A sum of squares for free fermions on a graph of six sites and eleven bonds

The c are fermion operators, and n = c†c. There are N particles. Enclose the lowest eigenvalue E₀ of
  (a) H = 4n₂ + 4n₆ − (c†₁c₂ + 2c†₁c₃ + 2c†₁c₄ + c†₁c₅ − c†₂c₄ + 2c†₂c₆ + c†₃c₄ + 2c†₃c₅ + c†₃c₆ + c†₄c₅ − c†₅c₆ + h.c.); N = 3
  (b) H = (c†₁c₂ − c†₁c₃ + c†₁c₄ − c†₁c₅ + c†₂c₄ + 2c†₂c₆ − c†₃c₄ + c†₃c₅ + c†₃c₆ − c†₄c₅ + c†₅c₆ + h.c.); N = 3

Bounds are rounded outwards (lower ones down, upper ones up). Unless stated otherwise, percentages come from the rounded numbers as printed.

(a) The aim is to write the energy as a constant plus squares A†A, whose means cannot be negative. H is unchanged by complex conjugation and the site permutation (1 3)(2 6)(4 5). Average the ground state over the group that these generate, and write ≃ between operators that then have equal means. Then H ≃ 8n₂ − 4c†₁c₂ − 4c†₁c₃ − 8c†₁c₄ − 4c†₁c₅ + 4c†₂c₄ − 4c†₂c₆ − 2c†₄c₅. Take
  A₁ = 4c₁ − 10c₂ − 4c₄ + 5c₆
    A₁†A₁ = 16n₁ + 100n₂ + 16n₄ + 25n₆ − (40c†₁c₂ + 16c†₁c₄ − 20c†₁c₆ − 40c†₂c₄ + 50c†₂c₆ + 20c†₄c₆ + h.c.) ≃ 16n₁ + 125n₂ + 16n₄ − 80c†₁c₂ − 32c†₁c₄ + 40c†₁c₆ + 80c†₂c₄ − 40c†₂c₅ − 100c†₂c₆
  A₂ = 10c†₁ + 5c†₃ + 10c†₄ + 3c†₅
    A₂†A₂ = 234 − 100n₁ − 25n₃ − 100n₄ − 9n₅ − (50c†₁c₃ + 100c†₁c₄ + 30c†₁c₅ + 50c†₃c₄ + 15c†₃c₅ + 30c†₄c₅ + h.c.) ≃ 234 − 125n₁ − 109n₄ − 100c†₁c₃ − 230c†₁c₄ − 160c†₁c₅ − 60c†₄c₅
  A₃ = 5c†₁ + 5c†₂ + 3c†₃ − 8c†₅ + 5c†₆
    A₃†A₃ = 148 − 25n₁ − 25n₂ − 9n₃ − 64n₅ − 25n₆ − (25c†₁c₂ + 15c†₁c₃ − 40c†₁c₅ + 25c†₁c₆ + 15c†₂c₃ − 40c†₂c₅ + 25c†₂c₆ − 24c†₃c₅ + 15c†₃c₆ − 40c†₅c₆ + h.c.) ≃ 148 − 34n₁ − 50n₂ − 64n₄ − 80c†₁c₂ − 30c†₁c₃ + 48c†₁c₄ + 80c†₁c₅ − 80c†₁c₆ + 80c†₂c₄ + 80c†₂c₅ − 50c†₂c₆
  (Σn − 3) ≃ −3 + 2n₁ + 2n₂ + 2n₄, whose mean is 0
Let W = 2A₁†A₁ + 2A₂†A₂ + A₃†A₃ + 126(Σn − 3), and compare it with the energy term by term:
operator | coefficient in W | in 60H
c†₁c₂ | 2·(−80) − 80 = −240 | −240
c†₁c₃ | 2·(−100) − 30 = −230 | −240
c†₁c₄ | 2·(−32) + 2·(−230) + 48 = −476 | −480
c†₁c₅ | 2·(−160) + 80 = −240 | −240
c†₂c₄ | 2·80 + 80 = 240 | 240
c†₂c₆ | 2·(−100) − 50 = −250 | −240
c†₄c₅ | 2·(−60) = −120 | −120
n₂ | 2·125 − 50 + 126·2 = 452 | 480
n₁ | 2·16 + 2·(−125) − 34 + 126·2 = 0 | 0
c†₁c₆ | 2·40 − 80 = 0 | 0
n₄ | 2·16 + 2·(−109) − 64 + 126·2 = 2 | 0
c†₂c₅ | 2·(−40) + 80 = 0 | 0
1 | 2·234 + 148 + 126·(−3) = 238 | 0
So 60H ≃ W − 238 + 28n₂ − 2n₄ − 10c†₁c₃ − 4c†₁c₄ + 10c†₂c₆. As ⟨W⟩ ≥ 0 and products of n's have means in [0, 1] and the other terms in [−½, ½], E₀ ≥ (−238 − 2 − 5 − 2 − 5)/60 = −21/5 = −4.2.

For an upper bound, take the state (unnormalized; a ket lists its sites' occupations, and its own creation operators stand in the order of those sites):
  3|111000⟩ + 4|110010⟩ + 4|101100⟩ + 4|101010⟩ − 3|101001⟩ − 7|100110⟩ − 3|100011⟩ + 3|011100⟩ − 4|010110⟩ − 7|001110⟩ + 4|001101⟩ − 4|000111⟩ on sites 1, 2, 3, 4, 5 and 6, with ⟨c†₁c₂⟩ = ⟨c†₃c₆⟩ = 4/23, ⟨c†₁c₃⟩ = ⟨c†₂c₆⟩ = 49/230, ⟨c†₁c₄⟩ = ⟨c†₃c₅⟩ = 77/230, ⟨c†₁c₅⟩ = ⟨c†₃c₄⟩ = −14/115, ⟨c†₂c₄⟩ = ⟨c†₅c₆⟩ = −4/23, ⟨c†₄c₅⟩ = 8/115, ⟨n₂⟩ = ⟨n₆⟩ = 5/23
This gives −4·(4/23) − 8·(49/230) − 8·(77/230) − 4·(−14/115) + 4·(−4/23) − 2·(8/115) = −624/115 from the hopping and 8·(5/23) = 40/23 from the site terms. So ⟨H⟩ = −424/115 ≤ −3.6869.

Hence −4.2 ≤ E₀ ≤ −3.6869, a gap of 9.5% of the energy that the trial state gains by hopping (5.426). Numerically (uncertified) E₀ ≈ −3.8397, so the lower bound has 70% of the slack. Of the unrounded lower bound's slack in the ground state, in shares rounded to add up, the squares in turn hold 7%, 5%, 12%, and the leftover terms 76%.

(b) H is unchanged by complex conjugation and the site permutations (1 3 4 5)(2 6) and (1 4). Average the ground state over the group that these generate, and write ≃ between operators that then have equal means. Then H ≃ 8c†₁c₂ − 8c†₁c₃ + 4c†₁c₄ + 4c†₂c₆. Take
  A₁ = 4c₁ − 5c₂ − 8c₃ + 4c₄ − 8c₅ − 10c₆
    A₁†A₁ = 16n₁ + 25n₂ + 64n₃ + 16n₄ + 64n₅ + 100n₆ − (20c†₁c₂ + 32c†₁c₃ − 16c†₁c₄ + 32c†₁c₅ + 40c†₁c₆ − 40c†₂c₃ + 20c†₂c₄ − 40c†₂c₅ − 50c†₂c₆ + 32c†₃c₄ − 64c†₃c₅ − 80c†₃c₆ + 32c†₄c₅ + 40c†₄c₆ − 80c†₅c₆ + h.c.) ≃ 160n₁ + 125n₂ + 240c†₁c₂ − 256c†₁c₃ + 160c†₁c₄ + 100c†₂c₆
  A₂ = 3c†₁ − 9c†₂ + 2c†₃ + 4c†₄ + 2c†₅ + 5c†₆
    A₂†A₂ = 139 − 9n₁ − 81n₂ − 4n₃ − 16n₄ − 4n₅ − 25n₆ + (27c†₁c₂ − 6c†₁c₃ − 12c†₁c₄ − 6c†₁c₅ − 15c†₁c₆ + 18c†₂c₃ + 36c†₂c₄ + 18c†₂c₅ + 45c†₂c₆ − 8c†₃c₄ − 4c†₃c₅ − 10c†₃c₆ − 8c†₄c₅ − 20c†₄c₆ − 10c†₅c₆ + h.c.) ≃ 139 − 33n₁ − 106n₂ + 86c†₁c₂ − 56c†₁c₃ − 32c†₁c₄ + 2c†₁c₆ + 90c†₂c₆
  (Σn − 3) ≃ −3 + 4n₁ + 2n₂, whose mean is 0
Let W = 2A₁†A₁ + A₂†A₂ − 72(Σn − 3):
operator | in W | in 72H
c†₁c₂ | 2·240 + 86 = 566 | 576
c†₁c₃ | 2·(−256) − 56 = −568 | −576
c†₁c₄ | 2·160 − 32 = 288 | 288
c†₂c₆ | 2·100 + 90 = 290 | 288
n₁ | 2·160 − 33 − 72·4 = −1 | 0
n₂ | 2·125 − 106 − 72·2 = 0 | 0
c†₁c₆ | 2 | 0
1 | 139 − 72·(−3) = 355 | 0
So 72H ≃ W − 355 + n₁ + 10c†₁c₂ − 8c†₁c₃ − 2c†₁c₆ − 2c†₂c₆. Thus E₀ ≥ (−355 − 5 − 4 − 1 − 1)/72 = −61/12 ≥ −5.0834.

For an upper bound, fill the orthogonal orbitals (−1, 0, −1, 1, 1, 0), (2, −1, 2, 2, 2, −1) and (1, −4, −1, 1, −1, 4). Then γᵢⱼ = ⟨c†ᵢcⱼ⟩ is the sum of vᵢvⱼ/|v|² over the orbitals v, so γ₁₁ = γ₂₂ = γ₃₃ = γ₄₄ = γ₅₅ = γ₆₆ = 1/2, γ₁₂ = γ₂₄ = γ₃₆ = γ₅₆ = −2/9, γ₁₃ = γ₄₅ = 4/9, γ₁₄ = γ₃₅ = 0, γ₁₅ = γ₃₄ = −1/18, γ₂₆ = −7/18. This gives 8·(−2/9) − 4·(4/9) − 4·(−1/18) + 4·(−7/18) = −44/9 from the hopping. So ⟨H⟩ = −44/9 ≤ −4.8888.

Hence −5.0834 ≤ E₀ ≤ −4.8888, a gap of 4.0% of the energy that the trial state gains by hopping (4.889). Numerically E₀ ≈ −4.9338, so the lower bound has 77% of the slack. The squares hold 3%, 16%, and the leftover terms 81%.